Ground state of 8 logarithmic charges on the interval (0, 1) beside 2 fixed charges

8 classical unit charges move on the interval (0, 1), with the pair energy −ln|x − x′|. Each also has the energy U(x) = −(1/2) ln|x| − 2 ln|x − 1|, from a charge 1/2 fixed at 0 and a charge 2 fixed at 1. Find the lowest energy E₀, and how close small clusters come to it from below.

Bounds are rounded outwards (lower ones down, upper ones up). Gaps come from the printed bounds.

With the order fixed, every term is convex, so the energy lies above its tangent plane and a stationary point is that sector's minimum. Following Stieltjes, let y = Π(x − x_i). The force on x_i from the other mobile charges is y″/(2y′), and must equal U′ = −(1/2)/x − 2/(x − 1). So (x² − x)y″ + (5x − 1)y′ vanishes at all 8 zeros of y, and is a multiple of y. The leading power fixes the factor as 96.

The operator acts as x ↦ 5x − 1, x² ↦ 12x² − 4x, x³ ↦ 21x³ − 9x², x⁴ ↦ 32x⁴ − 16x³, x⁵ ↦ 45x⁵ − 25x⁴, x⁶ ↦ 60x⁶ − 36x⁵, x⁷ ↦ 77x⁷ − 49x⁶, x⁸ ↦ 96x⁸ − 64x⁷. Matching powers from the top, each coefficient is the one before times −64/19, −49/36, −12/17, −25/64, −16/75, −3/28, −4/91, −1/96, so y is proportional to the shifted Jacobi polynomial 75582x⁸ − 254592x⁷ + 346528x⁶ − 244608x⁵ + 95550x⁴ − 20384x³ + 2184x² − 96x + 1, with zeros at 0.015, 0.076, 0.18, 0.316, 0.471, 0.631, 0.779, 0.901.

The energy needs only symmetric functions. The discriminant Π(x_i − x_j)² is 2¹³·3⁻¹⁵·5⁶·7⁷·11⁷·13⁻⁸·17⁻¹²·19⁻¹⁴, while |y(0)| = 2⁻¹·3⁻²·13⁻¹·17⁻¹·19⁻¹ and |y(1)| = 2⁻¹·3⁻¹·5·11·13⁻¹·17⁻¹·19⁻¹. So
E₀ = −4 ln 2 + 10.5 ln 3 − 5 ln 5 − 3.5 ln 7 − 5.5 ln 11 + 6.5 ln 13 + 8.5 ln 17 + 9.5 ln 19,
which lies between 49.443195 and 49.443196.

Cluster bounds, for comparison. Averaging over all subsets of m charges, E is 56/(m(m − 1)) times the mean energy of a subset in the weaker field tU, with t = (m − 1)/7. The same equation gives a subset's minimum. The last column is the gap per pair, relative to the unit coupling.
m | t | polynomial | best positions | minimum | factor | lower bound | gap
2 | 1/7 | 57x² − 48x + 2 | 0.044, 0.798 | 0.99145 | 28 | 27.760 | 77%
3 | 2/7 | 589x³ − 744x² + 216x − 6 | 0.031, 0.39, 0.842 | 4.03816 | 28/3 | 37.689 | 42%
4 | 3/7 | 61275x⁴ − 103200x³ + 52632x² − 8160x + 170 | 0.025, 0.233, 0.563, 0.865 | 9.06113 | 14/3 | 42.285 | 26%
5 | 4/7 | 40641x⁵ − 85560x⁴ + 62000x³ − 18000x² + 1800x − 30 | 0.021, 0.159, 0.392, 0.656, 0.879 | 16.09364 | 14/5 | 45.062 | 16%
6 | 5/7 | … | 0.018, 0.118, 0.289, 0.5, 0.713, 0.888 | 25.15839 | 28/15 | 46.962 | 8.9%
7 | 6/7 | … | 0.016, 0.093, 0.224, 0.392, 0.576, 0.751, 0.895 | 36.27110 | 4/3 | 48.361 | 3.9%